Freezing one spin at a time: a lower bound for a C₁₄H₁₄ dianion with one hexagon in the Hubbard model

The neutral parent is C₁₄H₁₄, with the SMILES C=CC=Cc1ccccc1C=CC=C. Its 14 carbons, numbered in that order, have one π orbital each, and the 14 bonds are 1–2–…–14 and 5–10. The Hamiltonian is H = −t Σ hᵢⱼ + U Σ nᵢ↑nᵢ↓, where hᵢⱼ = Σσ (c†ᵢσ cⱼσ + h.c.) hops along a bond. Here t = 1 and U = 2, so energies are in units of t.

We bound E₀, the lowest energy of this finite lattice model with 16 π electrons, from below using only 14×14 matrices.

Bounds are rounded outwards (lower ones down, upper ones up), unless marked “about”. Gaps and percentages come from the printed numbers.

The Hückel levels are ±2.268, ±1.714, ±1.618, ±1.216, ±1.141, ±0.618 and ±0.371, so 16 free electrons close a shell below a gap of 0.247. Minimizing the one-body part and the interaction separately gives about −13.15. From above, the best determinant found, which breaks spin symmetry with |n↑ − n↓| up to 0.46, gives −8.035 and a matrix-product state of bond dimension 200 gives E₀ ≤ −8.876, a correlation energy of 0.841.

Every multiplet has a state with eight electrons of each spin. Write H = H↑ + H↓, where H↑ has the up spins' one-body terms and half of the interaction. The down electrons don't move in H↑ (a Falicov–Kimball model), so its minimum is found by freezing them on eight atoms, raising those by 1, and filling the lowest eight levels. H↓ has the same minimum. There are 3,003 patterns, in 1,519 symmetry classes, and all were bounded in interval arithmetic in 0.1 s. These are the lowest eight and the highest two. A bond is cut if just one of its ends holds a frozen electron.

frozen on | equivalent patterns | bonds cut | moving electrons there | energy ≥
{2, 4, 5, 6, 7, 8, 10, 13} | 2 | 8 | 3.33 | −4.7804
{2, 4, 5, 6, 8, 9, 10, 13} | 2 | 8 | 3.35 | −4.7685
{2, 3, 4, 5, 6, 8, 10, 13} | 2 | 8 | 3.35 | −4.7630
{2, 4, 6, 7, 8, 9, 10, 13} | 2 | 9 | 3.38 | −4.7622
{2, 3, 4, 6, 7, 8, 10, 13} | 2 | 9 | 3.36 | −4.7488
{2, 3, 4, 6, 8, 9, 10, 13} | 2 | 9 | 3.39 | −4.7395
{2, 4, 5, 6, 8, 10, 11, 13} | 2 | 10 | 3.40 | −4.7277
{2, 4, 5, 7, 8, 9, 10, 13} | 2 | 8 | 3.40 | −4.7271
{1, 2, 3, 4, 10, 11, 13, 14} | 2 | 5 | not unique | −4.1648
{1, 2, 3, 4, 11, 12, 13, 14} | 1 | 2 | not unique | −4.0914

With {2, 4, 5, 6, 7, 8, 10, 13} frozen, the filled levels are −1.675, −1.294, −1.140, −0.577, −0.539, −0.212, 0 and 0.656, and the next is 1.259. Before rounding, the filled levels add up to the table's first energy, so E₀ ≥ 2×(−4.7804) = −9.5608. That closes 84% of the distance from −13.15 to the upper bound and leaves 81% of the correlation energy.

Nothing yet makes the frozen and the moving electrons share one density, as the two spins do at Sᶻ = 0 in any multiplet. Adding Σ wᵢ(nᵢ↑ − nᵢ↓) to H↑ and subtracting it from H↓ leaves H unchanged, and keeps the halves mirror images. A moving electron now pays wᵢ and a frozen one −wᵢ. The table gives mean densities per spin and atom for the pattern above, each rounded on its own, and tuned values of w, with w₁ = 0.

equivalent atoms | frozen | moving | trial state | w
1, 14 | 0 | 0.82 | 0.60 | 0
2, 13 | 1 | 0.35 | 0.56 | −0.12
3, 12 | 0 | 0.75 | 0.61 | −0.07
4, 11 | 1/2 | 0.57 | 0.59 | −0.06
5, 10 | 1 | 0.47 | 0.57 | −0.12
6, 9 | 1/2 | 0.57 | 0.53 | −0.1
7, 8 | 1 | 0.46 | 0.55 | −0.1

lowest patterns now | bonds cut | filled levels' sum ≥ | Σw over the pattern | energy ≥
{1, 2, 4, 6, 9, 11, 13, 14} | 10 | −5.1960 | −0.56 | −4.6360
{1, 3, 4, 6, 7, 8, 10, 12} | 10 | −5.2554 | −0.62 | −4.6354
{1, 2, 4, 7, 9, 11, 12, 14} | 10 | −5.1441 | −0.51 | −4.6341
{1, 3, 4, 6, 7, 8, 10, 13} | 10 | −5.3036 | −0.67 | −4.6336
{1, 2, 3, 4, 6, 8, 10, 13} | 10 | −5.3228 | −0.69 | −4.6328
{1, 3, 4, 5, 6, 8, 10, 13} | 9 | −5.3192 | −0.69 | −4.6292

So E₀ ≥ 2×(−4.6360) = −9.2720, and the gap shrinks by 42%, to 47% of the correlation energy. For other U and electron numbers N the same steps give:

U | N | a lowest pattern at w = 0 | bonds cut | E₀ ≥ | with tuned w | E₀ ≤ (determinant)
−4 | 16 | {1, 3, 4, 6, 8, 10, 12, 14} | 13 | −40.938 | −40.692 | −38.149
0.5 | 16 | {2, 4, 6, 7, 8, 9, 10, 13} | 9 | −15.066 | −14.961 | −14.848
4 | 16 | {2, 4, 5, 6, 7, 8, 10, 13} | 8 | −3.497 | −2.983 | −0.174
8 | 16 | {2, 4, 5, 6, 7, 8, 10, 13} | 8 | 6.585 | 7.168 | 10.579
16 | 16 | {2, 3, 4, 5, 7, 9, 10, 11} | 6 | 24.049 | 24.477 | 27.643
2 | 14 | {1, 3, 5, 7, 9, 11, 13} | 14 | −12.559 | −12.559 | −10.944
2 | 18 | {2, 3, 5, 6, 7, 8, 9, 10, 13} | 6 | −5.910 | −5.302 | −4.246